Band minimum with anisotropic spin–orbit coupling, in a square lattice with plane group p4mm

A spin-½ particle in the infinite plane has H = p² + 0.6 p₁σy − 0.3 p₂σx + V, where p₁ and p₂ are the components of −i∇ along ∇x and across it (on the side of ∇y), and

V = 3 C₁ − 1.5 C₂
C₁ = cos x cos y
C₂ = cos 3x + cos 3y

Lengths are in units of a/2π and energies of (2πħ/a)²/2m, for a square of side a. Reciprocal vectors G = (h, j) have integer entries, and |G|² = h² + j². Bound its least energy E₁ over all Bloch vectors.

Bounds are rounded outwards (lower ones down, upper ones up), and squared distances are rounded up. Percentages come from the printed numbers.

Term by term V ≥ −(3×1 + 1.5×2) = −6, and subdividing the cell proves V ≥ v = −4.73. First bound E₀, the least energy of p² + V, whose eigenfunction is positive and so fully symmetric.

function | t = p² | mean square
f₁ = 1 | 0 | 1
f₂ = cos x cos y | 2 | 1/4
f₃ = cos 2x + cos 2y | 4 | 1
f₄ = cos 2x cos y + cos x cos 2y | 5 | 1/2
f₅ = cos 2x cos 2y | 8 | 1/4
f₆ = cos 3x + cos 3y | 9 | 1
f₇ = cos 4x cos y + cos x cos 4y | 17 | 1/2

C₁f₁ = f₂
C₂f₁ = f₆
Vf₁ = 3 f₂ − 1.5 f₆
C₁f₂ = (1/4) f₁ + (1/4) f₃ + (1/4) f₅
C₂f₂ = (1/2) f₄ + (1/2) f₇
Vf₂ = 0.75 f₁ + 0.75 f₃ − 0.75 f₄ + 0.75 f₅ − 0.75 f₇

Orthogonal to f₁ and f₂, p² + V ≥ t + v ≥ 1 − 4.73 = −3.73. So E = −3.731 is a lower bound if the Schur complement of p² + V − E on f₁ and f₂ is nonnegative. Each other function lowers that by at most the product of its couplings over t + v − E, which leaves [[a, b], [b, c]], with
a = 3.731 − 2.25/8.001 ≥ 3.4497
c = 1.43275 − 0.5625/3.001 − 0.28125/4.001 − 0.140625/7.001 − 0.28125/16.001 ≥ 1.1373
b = 0.75
As a > 0 and ac ≥ b², E₀ ≥ −3.731. From above, f₁ + u f₂ has energy (1.5 u + 0.5 u²)/(1 + 0.25 u²), and u = −1.1 gives E₀ ≤ −0.802. More functions give −1.1995 ≤ E₀ ≤ −1.1994.

Without V the least energy is min [p² − 0.6 |p|] = −0.09, so E₁ ≥ −4.820. Multiplying the minimizing spinor plane wave by that eigenfunction gives E₁ ≤ E₀ − 0.09 ≤ −1.289. Completing squares, H = (p₁ + 0.3σy)² + (p₂ − 0.15σx)² − 0.1125 + V. A gauge field, even a matrix one, can't bring the kinetic energy below that of the spinor's modulus, so this diamagnetic inequality gives E₁ ≥ E₀ − 0.1125 ≥ −1.3120. Or give a share s of p² to the spin terms and the rest to V, and add the two parts' least energies. These rows include the best of s = 0.1, 0.2, …, 0.9:

s | spin part ≥ | lattice part ≥ | E₁ ≥
0.1 | −0.900 | −1.298 | −2.198
0.3 | −0.300 | −1.542 | −1.842
0.5 | −0.180 | −1.871 | −2.051

V's symmetries that keep the two axes, with the spin turned to match, and time reversal leave 1/4 of the zone, a quadrilateral with corners Γ = (0, 0), X = (1/2, 0), X′ = (0, 1/2) and M = (1/2, 1/2). Keep 354 spinor waves, and use H ≥ p² − 0.6 |p| − 4.73 on the rest, with |p| ≥ |G| − max |k|, in a Schur complement at energy 0.5, to get a lower matrix. Cut the domain into cells, and let μ be the lower matrix's least eigenvalue at k, which is at most the lowest band there. For any point c, μ − |k − c|² is concave in k, so its least value at the corners bounds the whole cell. With rounded entries, eight triangles give E₁ ≥ −1.320:

corners | μ there | c | squared distance to c | least difference
Γ, (0, 1/4), (1/4, 1/4) | −1.271, −1.278, −1.285 | (0.14, 0.14) | 0.040, 0.032, 0.025 | −1.311
Γ, (1/4, 0), (1/4, 1/4) | −1.271, −1.303, −1.285 | (0.19, 0.09) | 0.045, 0.012, 0.030 | −1.316
(0, 1/4), X′, (1/4, 1/4) | −1.278, −1.254, −1.285 | (0.14, 0.33) | 0.026, 0.049, 0.019 | −1.304
(1/4, 0), (3/8, 1/8), (1/4, 1/4) | −1.303, −1.297, −1.285 | (0.26, 0.09) | 0.009, 0.015, 0.026 | −1.312
(1/4, 0), X, (3/8, 1/8) | −1.303, −1.291, −1.297 | (0.35, 0) | 0.010, 0.023, 0.017 | −1.314
(1/4, 1/4), X′, M | −1.285, −1.254, −1.228 | (0.22, 0.41) | 0.027, 0.057, 0.087 | −1.315
(1/4, 1/4), X, (1/2, 1/4) | −1.285, −1.291, −1.274 | (0.38, 0.12) | 0.034, 0.029, 0.032 | −1.320
(1/4, 1/4), (1/2, 1/4), M | −1.285, −1.274, −1.228 | (0.35, 0.28) | 0.011, 0.024, 0.071 | −1.299

Ritz's value at about (0.309, 0), found by the bisection below, gives E₁ ≤ −1.303478. The slack is the distance to the best upper bound, as a share of E₀ − E₁ ≈ 0.104. Now bisect the worst cell repeatedly, each half keeping its parent's bound if that is better. Here the corner values and distances aren't rounded.

method | E₁ ≥ | slack | time
diamagnetic | −1.3120 | 8.2% | –
sharing, s = 0.3 | −1.842 | 518% | –
two triangles | −1.379 | 73% | 0.3 s
eight triangles | −1.319 | 15% | 2.0 s
30 triangles | −1.30393 | 0.43% | 8.0 s
120 triangles | −1.303480 | 0.0019% | 34 s

So −1.303480 ≤ E₁ ≤ −1.303478. At Γ the band is at least −1.271, so the minimum isn't there. The spin terms gain between 1.15 and 1.16 times what they do without V. At other couplings:

spin–orbit terms times | E₀ − E₁ | without V | a near-best k
0.5 | [0.025, 0.026] | 0.023 | (0.15, 0)
1 | [0.103, 0.105] | 0.090 | (0.31, 0)
1.5 | [0.233, 0.234] | 0.203 | (0.47, 0)